Weighted clusters for a compass-type model on the triangular kagome lattice, K = (1, 1)

Spins 1/2 with Pauli matrices σ = (X, Y, Z) sit on the infinite triangular kagome lattice (a kagome lattice with a small triangle set into each triangle). Its 2D cell has nine sites (A1 to A3, B1 to B6), and B3(0,1) is B3 shifted by (0,1) cells. Each cell's 18 bonds form two symmetry classes:
class 1, K₁ = 1: x-bonds A1–B1, A1–B3(0,1), A2–B4, A2–B5, A3–B2, A3–B6(1,0); y-bonds A1–B2, A1–B6(0,1), A2–B1, A2–B3, A3–B4(1,0), A3–B5 (making a connected net)
class 2, K₂ = 1: z-bonds B1–B2, B1–B5, B2–B5, B3–B4, B3–B6, B4–B6 (making triangles)
H = Σ K σᵞᵢσᵞⱼ counts each bond once. Here γ is the bond's own axis. Bound the ground-state energy per site, e.

Bounds are rounded outwards (lower ones down, upper ones up). Gaps and percentages come from the printed numbers.

Let k₁, k₂ be the means of ⟨σᵞσᵞ⟩ over each class. Then e = (4/3)k₁ + (2/3)k₂. A symmetry that permutes the bonds' axes permutes X, Y and Z with them, by a rotation that includes time reversal if the permutation is odd. A site's half of its bonds splits by axis into anticommuting sums, with norms (1, 1) at A1 and (0.5, 0.5, 1) at B1. Their squares add, so e ≥ −(1/3)√(1² + 1²) − (2/3)√(0.5² + 0.5² + 1²) ≥ −1.2880.

Any state bounds e from above. These repeat a unit along the given cell vectors, perhaps with commuting or disjoint gates on top, so that interval arithmetic can evaluate them on the infinite lattice.
optimized unit | repeated by | e ≤
nine unentangled spins | (1,0) (0,1) | −0.6666
nine spins with 18 commuting gates exp(−iθSᶻSᶻ), one a bond, in local axes | (1,0) (0,1) | −0.8696
one 16-site and one 11-site cluster | (1,1) (1,−2) | −0.8527
one 16-site and one 11-site cluster joined by four 4-site and one 3-site gate | (1,1) (1,−2) | −0.8836

For Anderson's cluster bound, spread one cell's total couplings, 12 for k₁ and 6 for k₂, over the matching terms in a cluster, to make an operator W. Averaged over its symmetry copies, ⟨W⟩ = 9e in the ground state, so e ≥ λ/9 for its lowest eigenvalue λ. The weights can be tuned, and other terms added with weights that cancel over equivalent places, since neither changes that average. These are six of 47 clusters tried with tuned weights, each the best trade-off of bound and simplicity in its size range, except IV, picked as a weaker contrast:
I, B1 with its four neighbours: B1, B2, B5, A1, A2
II, a class-1 bond with four of its five neighbours and one further site: A1, B1, B2, B5, A2, B6(0,1), A3
III, B1 with its four neighbours and four further sites: B1, B2, B5, A3, B4(1,0), B6(1,0), B3(1,0), A1, A2
IV, A1 with its four neighbours and four further sites: A1, B1, B2, B3(0,1), B6(0,1), A2, A3, A2(0,1), A3(−1,1)
V, A1 with its four neighbours and six further sites: A1, B1, B2, B3(0,1), B6(0,1), B5, B4(0,1), A2, A3, A2(0,1), A3(−1,1)
VI, a class-2 triangle with its three neighbours and six further sites: B1, B2, B5, A1, A2, A3, B3, B4, B3(0,1), B4(1,0), B6(1,0), B6(0,1)

The table has certified lower bounds on e, with the number of free weights in brackets. The gap is from a row's best bound to the best trial state's energy, relative to that energy's magnitude, 0.8836.
cluster | sites | bonds by class | equal weights | tuned weights | added pair terms | added four-site terms | gap | seconds
I | 5 | 4+3 | −1.0066 | −0.9834 (2) | −0.9834 (7) | −0.9777 (17) | 11% | 0.1
II | 7 | 7+3 | −0.9974 | −0.9615 (8) | −0.9615 (40) | not run | 8.8% | 0.2
III | 9 | 8+6 | −0.9931 | −0.9443 (6) | −0.9443 (29) | not run | 6.9% | 0.9
IV | 9 | 8+2 | −1.1192 | −1.0896 (1) | −1.0896 (7) | not run | 23% | 0.2
V | 11 | 12+6 | −0.9327 | −0.9258 (3) | −0.9258 (15) | not run | 4.8% | 1
VI | 12 | 12+6 | −1.0216 | −0.9362 (2) | −0.9362 (6) | not run | 6.0% | 4
On V, tuned weights close 14% of the gap from −0.9327 and added pair terms none. The 7 sites of II beat the 9 of IV by 0.1281.

Number the sites of V from 1 to 11. Each row's terms share its weight evenly.
for | terms | equal weight | mean in a ground state of that W | tuned weight
k₁ | 1–2, 1–3, 1–4, 1–5 | 4 | −0.541 | 6.1
k₁ | 2–8, 3–9, 4–10, 5–11 | 4 | −0.616 | 3.5
k₁ | 6–8, 6–9, 7–10, 7–11 | 4 | −0.597 | 2.4
k₂ | 2–3, 4–5 | 2 | −0.243 | 2.3
k₂ | 2–6, 3–6, 4–7, 5–7 | 4 | −0.223 | 3.7
Equal weights let k₁ be −0.616 on 2–8 but −0.541 on the equivalent 1–2. Tuning gives these two terms the weights 0.88 and 1.5, and both means become −0.577 in a mixture of the tuned W's lowest states. With these rounded weights, interval Cholesky factorization proves W ≥ −8.3323, so e ≥ −0.9259. The table's −0.9258 comes from a separate certificate, with the weights tuned to seven decimals.

The best lower bound is the table's entry for V with tuned weights, whose certificate isn't printed. So −0.9258 ≤ e ≤ −0.8836, which is 0.2170 to 0.2592 below the unentangled state's −0.6666. Diagonalizing 9 sites with periods (1,0) (0,1) gives an uncertified −0.9108.
uncertified mean | optimum of cluster V | best trial state | difference × coefficient in e
k₁ | −0.5772 | −0.5436 | 0.0448
k₂ | −0.2342 | −0.2383 | −0.0027
The last column adds up to 0.0421, which differs from cluster V's gap of 0.0422 owing to rounding.

Retuning cluster V, without added terms, at other values of K₂ gives these bounds, beside its uncertified means:
K₂ | e ≥ | k₁ | k₂
0.25 | −0.8363 | −0.61 | −0.10
0.5 | −0.8583 | −0.60 | −0.16
0.75 | −0.8891 | −0.59 | −0.20
1.25 | −0.9666 | −0.57 | −0.25
1.5 | −1.0104 | −0.56 | −0.27
2 | −1.1040 | −0.54 | −0.29
Used as a trial state at another K₂, the original ground state has energy e + ((2/3)k₂)(K₂ − 1), which can't be below that row's bound. Since e ≤ −0.8836, K₂ = 2 gives k₂ ≥ (−1.1040 + 0.8836)/(2/3) ≥ −0.331 and K₂ = 0.25 gives k₂ ≤ (−0.8363 + 0.8836)/(−0.5) ≤ −0.094.